Grand potential of free fermions on a two-dimensional net with coordination 4 at T = 1/2

The infinite net has sites A, B, C and D in each cell (r₁,r₂). The bonds are A–B, A–C, A–C(0,−1), A–D(0,−1), B–C, B–D(1,0), B–D(1,−1), C–D and their translates, where a bare letter means cell 0. Spinless fermions hop with the one-particle matrix h, whose elements are −1 on every bond, with site energies 1 on A, C and −1 on B, D measured from the chemical potential. With Boltzmann's constant 1, bound W = −T ln 2 − Ω, where Ω is the grand potential per site.

Bounds are rounded outwards (lower ones down, upper ones up), and the gaps between them come from the printed numbers.

Over h's eigenvalues ε, Ω = ⟨ε⟩/2 − T⟨ln 2cosh(ε/2T)⟩. So W is the mean of g(x) = (1/2) ln cosh(√x) over the spectrum of x = h². As a sum of T ln(1 + x/ν²) over Matsubara frequencies ν, g has derivatives of alternating sign. The largest absolute row sum of h is 5, so x ≤ 25.

Summing the squares in a row of hᵏ gives the diagonal of h²ᵏ.
At A and C, h²: 5×1² = 5; h⁴: 5² + 12×1² = 37; h⁶: 2×9² + 2×7² + 5² + 2×3² + 6×2² + 14×1² = 341; h⁸: 37² + 2×16² + 2×15² + 4×14² + 2×13² + 2×6² + 4×4² + 6×3² + 10×2² + 10×1² = 3693.
At B and D, h²: 5×1² = 5; h⁴: 5² + 2×2² + 12×1² = 45; h⁶: 11² + 2×10² + 2×7² + 2×4² + 4×3² + 8×2² + 8×1² = 527; h⁸: 45² + 2×30² + 2×19² + 2×16² + 2×15² + 4×14² + 2×13² + 2×8² + 2×6² + 6×4² + 6×3² + 6×2² + 8×1² = 7013.

For k = 0, 1, …, the moments mₖ = ⟨xᵏ⟩ begin 1, 5, 41, 434, 5353, 72725, 1052630, 15896662. The means of (25 − x)xᵏ begin 20, 84, 591, 5497, 61100, 765495.

A Gauss, Radau or Lobatto rule replaces the spectrum by a few weighted nodes with the same moments up to order K, fixing none, one or both ends of x's range as nodes. The others are the roots of a polynomial that is orthogonal under the weight which vanishes at those ends. The rule integrates a Hermite interpolant of g, whose remainder has one sign, so rules with a node at 0 give lower bounds and the others upper bounds.
K = 1: Lobatto gives (4/5) g(0) + (1/5) g(25), so W ≥ 0.430.
   Gauss gives g(5), so W ≤ 0.778.
K = 2: Radau gives (16/41) g(0) + (25/41) g(41/5), so W ≥ 0.662.
   Radau gives (25/26) g(21/5) + (1/26) g(25) ≈ 0.660 + 0.083, so W ≤ 0.743.
K = 3: Lobatto gives 0.3224 g(0) + 0.6646 g(197/28) + 0.01296 g(25) ≈ 0 + 0.6527 + 0.0279, so W ≥ 0.680.
   Gauss, from the roots of 16x² − 229x + 489, gives 0.7373 g(2.612) + 0.2627 g(11.70) ≈ 0.355 + 0.358, so W ≤ 0.713.
K = 4: Radau, from the roots of 489x² − 8971x + 31117, gives 0.2028 g(0) + 0.65392 g(4.6444) + 0.14327 g(13.701) ≈ 0 + 0.4824 + 0.2155, so W ≥ 0.697.
   Radau, from the roots of 4764x² − 60296x + 112467, gives 0.6710 g(2.274) + 0.32502 g(10.383) + 0.003988 g(25) ≈ 0.2894 + 0.4113 + 0.0086, so W ≤ 0.710.
K = 5: Lobatto, from the roots of 112467x² − 1883673x + 5893091, gives 0.1772 g(0) + 0.63804 g(4.1635) + 0.183357 g(12.5852) + 0.001438 g(25) ≈ 0 + 0.43517 + 0.26176 + 0.00310, so W ≥ 0.7000.
   Gauss, from the roots of 6311x³ − 149989x² + 891223x − 1045540, gives 0.4911 g(1.552) + 0.427952 g(7.02926) + 0.080976 g(15.185) ≈ 0.15523 + 0.42006 + 0.12973, so W ≤ 0.7051.

Gaps are relative to the last row's midpoint, W ≈ 0.703, and some odd K are skipped.
K | W ≥ | W ≤ | gap/W
6 | 0.7025 | 0.7045 | 0.28%
7 | 0.70284 | 0.70364 | 0.11%
8 | 0.70315 | 0.70352 | 0.053%
10 | 0.703273 | 0.703340 | 0.0095%
12 | 0.703293 | 0.703307 | 0.0020%
14 | 0.7032975 | 0.7033003 | 0.00040%
16 | 0.70329830 | 0.70329887 | 8.1×10⁻⁵%
These rules and 20 exact moments took 0.2 s. The high-temperature series begins 5/4 − 41/24 + 217/45 − 91001/5040 ≈ −13.69, with growing terms. Over a range of T, K = 8 gives:
T | W ≥ | W ≤
2 | 0.289647 | 0.289648
1 | 0.492750 | 0.492753
1/2 | 0.70315 | 0.70352
1/4 | 0.8493 | 0.8535
1/8 | 0.927 | 0.939

Now reverse the hopping's sign on the bond A–C and its translates.
At A and C, h²: 5×1² = 5; h⁴: 5² + 3² + 11×1² = 45; h⁶: 11² + 3×9² + 7² + 2×3² + 2×2² + 14×1² = 453.
At B, h²: 5×1² = 5; h⁴: 5² + 2×2² + 12×1² = 45; h⁶: 2×10² + 2×9² + 7² + 2×4² + 4×2² + 12×1² = 471.
At D, h²: 5×1² = 5; h⁴: 5² + 2×2² + 12×1² = 45; h⁶: 11² + 2×10² + 2×7² + 6×2² + 12×1² = 455.
The moments become 1, 5, 45, 458, 4921, 54925, …, first differing at m₂. With the same K for both models, it takes K = 3 to prove that this raises Ω, by W ≤ 0.676 against the old bound, W ≥ 0.680.